Eight neutrons in the 0j15/2 shell with an attraction in J = 4 pairs alone: bounds on the lowest I = 9 level

Eight neutrons occupy one j = 15/2 orbit, a finite basis of 16 states. In MeV,
H = −n₄,
where n_J counts the pairs of angular momentum J = 0, 2, …, 14. The lowest level thus has as many J = 4 pairs as its quantum numbers permit. Bound E, the lowest of the 29 levels with total spin I = 9.

Bounds are rounded outwards (lower ones down, upper ones up), and the certificate's collected terms down. Gaps and percentages come from the printed numbers.

⟨H⟩ depends only on the mean n_J ≥ 0, so minimizing it under any conditions that every state obeys bounds E from below. There are 8·7/2 = 28 pairs, so E ≥ 28·(−1) = −28. Written as a sum over pairs, I² fixes X = 6 n₂ + 20 n₄ + 42 n₆ + 72 n₈ + 110 n₁₀ + 156 n₁₂ + 210 n₁₄ at I(I + 1) + 8·6·j(j + 1) = 90 + 3060 = 3150. These sum rules give −14.37, at n₄ = 273/19 and n₁₄ = 259/19.

The square of the rank-k multipole operator (k = 2, …, 15) can't be negative. Recoupled into pairs, it is G_k = 8 + 2 Σ R_k(J) n_J ≥ 0, with R_k(J) = −16{15/2 15/2 J; 15/2 15/2 k} (a 6j symbol). With v particles unpaired (the seniority), the quasi-spin Casimir gives n₀ = (8 − v)(10 − v)/32. The levels divide into 5 with v = 4, 14 with v = 6 and 10 with v = 8, so n₀ ≤ 3/4.

Of these 15 inequalities the minimum violates six. Each step imposes the violated one that raises the bound most. Only the closest runners-up are named, and bounds come from the unrounded minima.
1. G₆ = 8 + (125970 n₀ + 21242 n₂ − 55590 n₄ + 4802 n₆ + 39882 n₈ − 36270 n₁₀ + 16354 n₁₂ − 38870 n₁₄)/62985 is −13.1 there. Imposing G₆ ≥ 0 gives E ≥ −10.47, at n₄ ≈ 10.46, n₁₂ ≈ 13.75 and n₁₄ ≈ 3.79. In its place, G₃ (which was −6.0) would give −11.21, G₄ (which was −7.9) would give −12.25 and G₁₄ (which was −5.5) would give −12.37.
2. G₃ = 8 − (881790 n₀ + 642694 n₂ + 194470 n₄ − 236642 n₆ − 400722 n₈ − 164970 n₁₀ + 294294 n₁₂ + 248430 n₁₄)/440895 is −7.93 there. Imposing G₃ ≥ 0 gives E ≥ −9.00, at n₄ ≈ 8.99, n₈ ≈ 4.97, n₁₂ ≈ 6.21 and n₁₄ ≈ 7.82. In its place, G₉ (which was −2.9) would give −9.70, G₁₁ (which was −1.5) would give −9.83 and G₈ (which was −6.0) would give −10.11.
3. G₈ = 8 + (965770 n₀ − 215878 n₂ − 150190 n₄ + 305762 n₆ − 313158 n₈ + 293930 n₁₀ − 359086 n₁₂ − 72670 n₁₄)/482885 is −3.8 there. Imposing G₈ ≥ 0 gives E ≥ −8.60, at n₀ ≈ 0.883, n₄ ≈ 8.59, n₈ ≈ 5.61, n₁₂ ≈ 2.55 and n₁₄ ≈ 10.36. In its place, G₁₄ (which was −1.2) would give −8.76.
4. G₁₁ ≈ 8 − 2 n₀ + 1.0073 n₂ − 0.7545 n₄ + 0.5643 n₆ − 0.1978 n₈ − 0.6286 n₁₀ − 0.1167 n₁₂ − 0.0035 n₁₄ is −1.69 there. Imposing G₁₁ ≥ 0 gives E ≥ −8.25, at n₀ ≈ 0.550, n₄ ≈ 8.24, n₆ ≈ 1.26, n₈ ≈ 4.48, n₁₂ ≈ 4.05 and n₁₄ ≈ 9.42. In its place, G₄ (which was −2.7) would give −8.31.
5. G₄ = 8 + (529074 n₀ + 297882 n₂ − 57214 n₄ − 233478 n₆ − 82278 n₈ + 179010 n₁₀ + 85722 n₁₂ − 248430 n₁₄)/264537 is −2.72 there. Imposing G₄ ≥ 0 gives E ≥ −7.92, at n₀ ≈ 0.320, n₄ ≈ 7.92, n₆ ≈ 1.39, n₈ ≈ 3.53, n₁₀ ≈ 1.22, n₁₂ ≈ 5.83 and n₁₄ ≈ 7.79. In its place, G₁₄ (which was −0.092) would give −8.23.
6. G₁₄ ≈ 8 + 2 n₀ + 0.2745 n₂ − 0.9391 n₄ − 0.6171 n₆ − 0.1505 n₈ − 0.0155 n₁₀ − 0.0006 n₁₂ − 6×10⁻⁶ n₁₄ is −0.21 there. Imposing G₁₄ ≥ 0 gives E ≥ −7.87, at n₀ ≈ 0.341, n₂ ≈ 0.126, n₄ ≈ 7.87, n₆ ≈ 1.20, n₈ ≈ 3.73, n₁₀ ≈ 1.25, n₁₂ ≈ 5.48 and n₁₄ ≈ 8.00.
Now all 15 hold. For a certificate, subtract the conditions with rounded multipliers, collect terms, and give all 28 pairs the lowest coefficient:
H ≥ H − 0.1635 G₆ − 0.2043 G₃ − 0.1434 G₈ − 0.3413 G₁₁ − 0.129 G₄ − 0.2432 G₁₄ − 0.002985 (X − 3150)
≥ −0.3949 − 0.2670 n₀ − 0.2670 n₂ − 0.2669 n₄ − 0.2670 n₆ − 0.2670 n₈ − 0.2670 n₁₀ − 0.2670 n₁₂ − 0.2670 n₁₄
≥ −0.3949 − 28·0.2670 ≥ −7.88. The unrounded certificate, which isn't printed, proves the stronger −7.87.
Leaving out one group at a time, the linear program falls to −10.71 without the even-rank G_k and to −8.98 without the odd-rank G_k, and can spare seniority.

Trial states in this sector bound E from above. One of greatest G₂, with n_J ≈ 0.17, 2.24, 3.07, 3.21, 3.71, 3.64, 4.39, 7.56, gives E ≤ −3.07. The best I = 9 vector in 348 determinants (10 ms), with n_J ≈ 0.21, 1.03, 4.30, 2.75, 3.63, 3.88, 5.70, 6.50, gives E ≤ −4.30. The best vector's excess of 3.58 MeV over −7.88 comes from the certificate's terms (multiplier times value in the unrounded state), led by 0.3413·3.07 for G₁₁ (29%), 0.2043·2.94 for G₃ (17%), 0.2432·2.36 for G₁₄ (16%), 0.1434·3.15 for G₈ (13%) and 0.129·3.47 for G₄ (13%).

For O of the form a†a†a† (T1) or a†a†a (T2), the three-body terms of O†O + OO† ≥ 0 cancel, which leaves 40 matrix conditions on the n_J, of size ≤ 8. Step 6 violates 28, above all T2 at rank 9/2. That one implies 58 n₀ − 43 n₂ − 27 n₄ + 101 n₆ + 10 n₈ + 92 n₁₀ − 53 n₁₂ − 16 n₁₄ ≥ 0, where step 6 has −343, and this cut alone gives −6.81. With all 40, a minimum (uncertified) has n_J ≈ 0.22, 1.17, 5.05, 2.07, 3.42, 3.79, 5.29, 6.99.
conditions | E ≥ | gap | time
sum rules | −14.37 | 458% | <1 ms
linear program | −7.87 | 162% | 1 ms
+ T1 | −6.21 | 87% | 20 ms
+ T2 | −5.06 | 35% | 60 ms
Gaps to the upper bound are shares of the 2.20 MeV of binding below −2.10, the mean energy of all states. So −5.06 ≤ E ≤ −4.30 MeV, with the lower bound from the T2 row, whose own certificate isn't printed.

Nearby spins have these numbers of levels, two lower bounds and upper bound.
I | levels | linear program | + T1, T2 | E ≤
5 | 21 | −8.05 | −5.27 | −4.02
6 | 31 | −8.02 | −5.23 | −4.50
7 | 26 | −7.97 | −5.18 | −3.86
8 | 35 | −7.93 | −5.12 | −4.19
9 | 29 | −7.87 | −5.06 | −4.30
10 | 35 | −7.81 | −4.98 | −4.11
11 | 29 | −7.74 | −4.91 | −3.90
12 | 34 | −7.63 | −4.82 | −4.16
A further trial vector, of unrestricted spin, puts the ground state at or below −4.56. Run on all 32 possible spins, listed or not, the linear program leaves I ≤ 27 for it, the least bound among the rest being −4.52 at I = 28. Adding T1 and T2 leaves I ≤ 14, the least bound among the rest being −4.52 at I = 15.